Masses 1, 4, 5 and 5 with charges 1, 2, 2 and 2 in a 3D trap, at coupling 0.2

In the 3D continuum (ħ = 1), with no exchange symmetry imposed,
H = p₁²/2 + p₂²/8 + p₃²/10 + p₄²/10 + r₁²/2 + r₂² + r₃² + r₄² + 0.4/r₁₂ + 0.4/r₁₃ + 0.4/r₁₄ + 0.8/r₂₃ + 0.8/r₂₄ + 0.8/r₃₄.
Bound the lowest energy E.

Final and intermediate bounds are rounded outwards (lower ones down, upper ones up), with their coefficients rounded in the safe direction. Gaps come from the printed bounds.

1. No repulsion. Dropping the positive repulsion leaves independent oscillators, so E ≥ (3/2)(1 + √2/2 + √10/5 + √10/5) ≥ 4.458.

2. Tangents. By convexity in r², g/r ≥ 3g/(2d) − gr²/(2d³):
d = 1.6: 0.4/r₁₂ ≥ 0.375 − 0.098r₁₂²/2
d = 1.6: 0.4/r₁₃ ≥ 0.375 − 0.098r₁₃²/2
d = 1.6: 0.4/r₁₄ ≥ 0.375 − 0.098r₁₄²/2
d = 1.3: 0.8/r₂₃ ≥ 0.9230 − 0.365r₂₃²/2
d = 1.3: 0.8/r₂₄ ≥ 0.9230 − 0.365r₂₄²/2
d = 1.3: 0.8/r₃₄ ≥ 0.9230 − 0.365r₃₄²/2
The potential is then at least 3.894 + Σ Kᵢⱼrᵢ·rⱼ/2, with K = [0.706, 0.098, 0.098, 0.098; 0.098, 1.172, 0.365, 0.365; 0.098, 0.365, 1.172, 0.365; 0.098, 0.365, 0.365, 1.172].

3. A sum of squares. For symmetric B and the mass matrix M, Σ ‖(∇ⱼ + (Br)ⱼ)ψ‖²/(2mⱼ) ≥ 0 says that the kinetic energy plus r·BM⁻¹Br/2 is at least (3/2)Σ Bᵢᵢ/mᵢ. B = [0.83, 0.07, 0.07, 0.07; 0.07, 2.1, 0.34, 0.34; 0.07, 0.34, 2.34, 0.35; 0.07, 0.34, 0.35, 2.34] leaves
K − BM⁻¹B = [0.013915, −0.00637, −0.00371, −0.00371; −0.00637, 0.01836, −0.00132, −0.00132; −0.00371, −0.00132, 0.01858, 0.0036; −0.00371, −0.00132, 0.0036, 0.01858],
which is diagonally dominant, hence nonnegative. Dropping it, E ≥ 3.894 + (3/2)(0.83 + 2.1/4 + 2.34/5 + 2.34/5) ≥ 7.330.

4. A Gaussian trial state. In exp(−r·Cr/20), ⟨pᵢ²⟩ = 0.15Cᵢᵢ, and each Cartesian component has the covariance 5C⁻¹. A component of rᵢⱼ has the variance σ² = 5(C⁻¹ᵢᵢ + C⁻¹ⱼⱼ − 2C⁻¹ᵢⱼ), and ⟨1/rᵢⱼ⟩ = √(2/π)/σ. Take C = [8, 1, 1, 1; 1, 19, 4, 4; 1, 4, 21, 5; 1, 4, 5, 21], whose leading minors are 8, 151, 3032, 58368, with C⁻¹ = [7392, −288, −240, −240; −288, 3296, −496, −496; −240, −496, 3032, −616; −240, −496, −616, 3032]/58368.
Kinetic energy: 0.075(8 + 19/4 + 21/5 + 21/5) ≤ 1.5863
Trap: (15/2)(7392 + 2·3296 + 2·3032 + 2·3032)/58368 ≤ 3.3553
Repulsion: √(23347.2/π)·(0.4/√11264 + 0.4/√10904 + 0.4/√10904 + 0.8/√7320 + 0.8/√7320 + 0.8/√7296) ≤ 3.4050
So E ≤ 1.5863 + 3.3553 + 3.4050 ≤ 8.347.

Result: 7.330 ≤ E ≤ 8.347. The gap is 26.2% of the trial energy's rise above step 1, 3.889.

Second case. With no exchange symmetry imposed,
H = p₁²/2 + p₂²/8 + p₃²/10 + p₄²/10 + r₁²/2 + r₂² + r₃² + r₄² + 1/r₁₂ + 1/r₁₃ + 1/r₁₄ + 2/r₂₃ + 2/r₂₄ + 2/r₃₄.

1. No repulsion. Dropping the positive repulsion leaves independent oscillators, so E ≥ (3/2)(1 + √2/2 + √10/5 + √10/5) ≥ 4.45.

2. Tangents. By convexity in r², g/r ≥ 3g/(2d) − gr²/(2d³):
d = 2: 1/r₁₂ ≥ 0.75 − 0.125r₁₂²/2
d = 1.8: 1/r₁₃ ≥ 0.833 − 0.172r₁₃²/2
d = 2: 1/r₁₄ ≥ 0.75 − 0.125r₁₄²/2
d = 1.6: 2/r₂₃ ≥ 1.875 − 0.489r₂₃²/2
d = 1.6: 2/r₂₄ ≥ 1.875 − 0.489r₂₄²/2
d = 1.6: 2/r₃₄ ≥ 1.875 − 0.489r₃₄²/2
The potential is then at least 7.958 + Σ Kᵢⱼrᵢ·rⱼ/2, with K = [0.578, 0.125, 0.172, 0.125; 0.125, 0.897, 0.489, 0.489; 0.172, 0.489, 0.85, 0.489; 0.125, 0.489, 0.489, 0.897].

3. A sum of squares. B = [0.74, 0.09, 0.14, 0.09; 0.09, 1.75, 0.52, 0.52; 0.14, 0.52, 1.86, 0.54; 0.09, 0.52, 0.54, 1.93] leaves
K − BM⁻¹B = [0.022835, −0.004895, −0.0051, −0.00316; −0.004895, 0.015115, −0.0007, −0.00348; −0.0051, −0.0007, 0.01256, −0.00052; −0.00316, −0.00348, −0.00052, 0.018],
which is diagonally dominant, hence nonnegative. Dropping it, E ≥ 7.958 + (3/2)(0.74 + 1.75/4 + 1.86/5 + 1.93/5) ≥ 10.86.

4. A Gaussian trial state. Take C = [7, 1, 1, 1; 1, 15, 6, 6; 1, 6, 17, 6; 1, 6, 6, 17], whose leading minors are 7, 104, 1513, 20702, with C⁻¹ = [3003, −121, −99, −99; −121, 1749, −451, −451; −99, −451, 1513, −369; −99, −451, −369, 1513]/20702.
Kinetic energy: 0.075(7 + 15/4 + 17/5 + 17/5) ≤ 1.317
Trap: (15/2)(3003 + 2·1749 + 2·1513 + 2·1513)/20702 ≤ 4.548
Repulsion: √(8280.8/π)·(1/√4994 + 1/√4714 + 1/√4714 + 2/√4164 + 2/√4164 + 2/√3764) ≤ 7.079
So E ≤ 1.317 + 4.548 + 7.079 ≤ 12.95.

Result: 10.86 ≤ E ≤ 12.95. The gap is 24.6% of the trial energy's rise above step 1, 8.5.

Third case. With no exchange symmetry imposed,
H = p₁²/2 + p₂²/8 + p₃²/10 + p₄²/10 + r₁²/2 + r₂² + r₃² + r₄² + 2/r₁₂ + 2/r₁₃ + 2/r₁₄ + 4/r₂₃ + 4/r₂₄ + 4/r₃₄.

1. No repulsion. As in the last case.

2. Tangents. By convexity in r², g/r ≥ 3g/(2d) − gr²/(2d³):
d = 2.1: 2/r₁₂ ≥ 1.428 − 0.216r₁₂²/2
d = 2: 2/r₁₃ ≥ 1.5 − 0.25r₁₃²/2
d = 2: 2/r₁₄ ≥ 1.5 − 0.25r₁₄²/2
d = 2: 4/r₂₃ ≥ 3 − 0.5r₂₃²/2
d = 2: 4/r₂₄ ≥ 3 − 0.5r₂₄²/2
d = 2: 4/r₃₄ ≥ 3 − 0.5r₃₄²/2
The potential is then at least 13.428 + Σ Kᵢⱼrᵢ·rⱼ/2, with K = [0.284, 0.216, 0.25, 0.25; 0.216, 0.784, 0.5, 0.5; 0.25, 0.5, 0.75, 0.5; 0.25, 0.5, 0.5, 0.75].

3. A sum of squares. B = [0.49, 0.18, 0.24, 0.24; 0.18, 1.57, 0.55, 0.55; 0.24, 0.55, 1.65, 0.56; 0.24, 0.55, 0.56, 1.65] leaves
K − BM⁻¹B = [0.01276, 0.00435, 0.00157, 0.00157; 0.00435, 0.014375, −0.002175, −0.002175; 0.00157, −0.002175, 0.009555, −0.002825; 0.00157, −0.002175, −0.002825, 0.009555],
which is diagonally dominant, hence nonnegative. Dropping it, E ≥ 13.428 + (3/2)(0.49 + 1.57/4 + 1.65/5 + 1.65/5) ≥ 15.74.

4. A Gaussian trial state. Take C = [5, 2, 2, 2; 2, 13, 7, 7; 2, 7, 14, 7; 2, 7, 7, 14], whose leading minors are 5, 61, 613, 5593, with C⁻¹ = [1225, −98, −84, −84; −98, 679, −217, −217; −84, −217, 613, −186; −84, −217, −186, 613]/5593.
Kinetic energy: 0.075(5 + 13/4 + 14/5 + 14/5) ≤ 1.039
Trap: (15/2)(1225 + 2·679 + 2·613 + 2·613)/5593 ≤ 6.752
Repulsion: √(2237.2/π)·(2/√2100 + 2/√2006 + 2/√2006 + 4/√1726 + 4/√1726 + 4/√1598) ≤ 11.357
So E ≤ 1.039 + 6.752 + 11.357 ≤ 19.15.

Result: 15.74 ≤ E ≤ 19.15. The gap is 23.2% of the trial energy's rise above step 1, 14.7.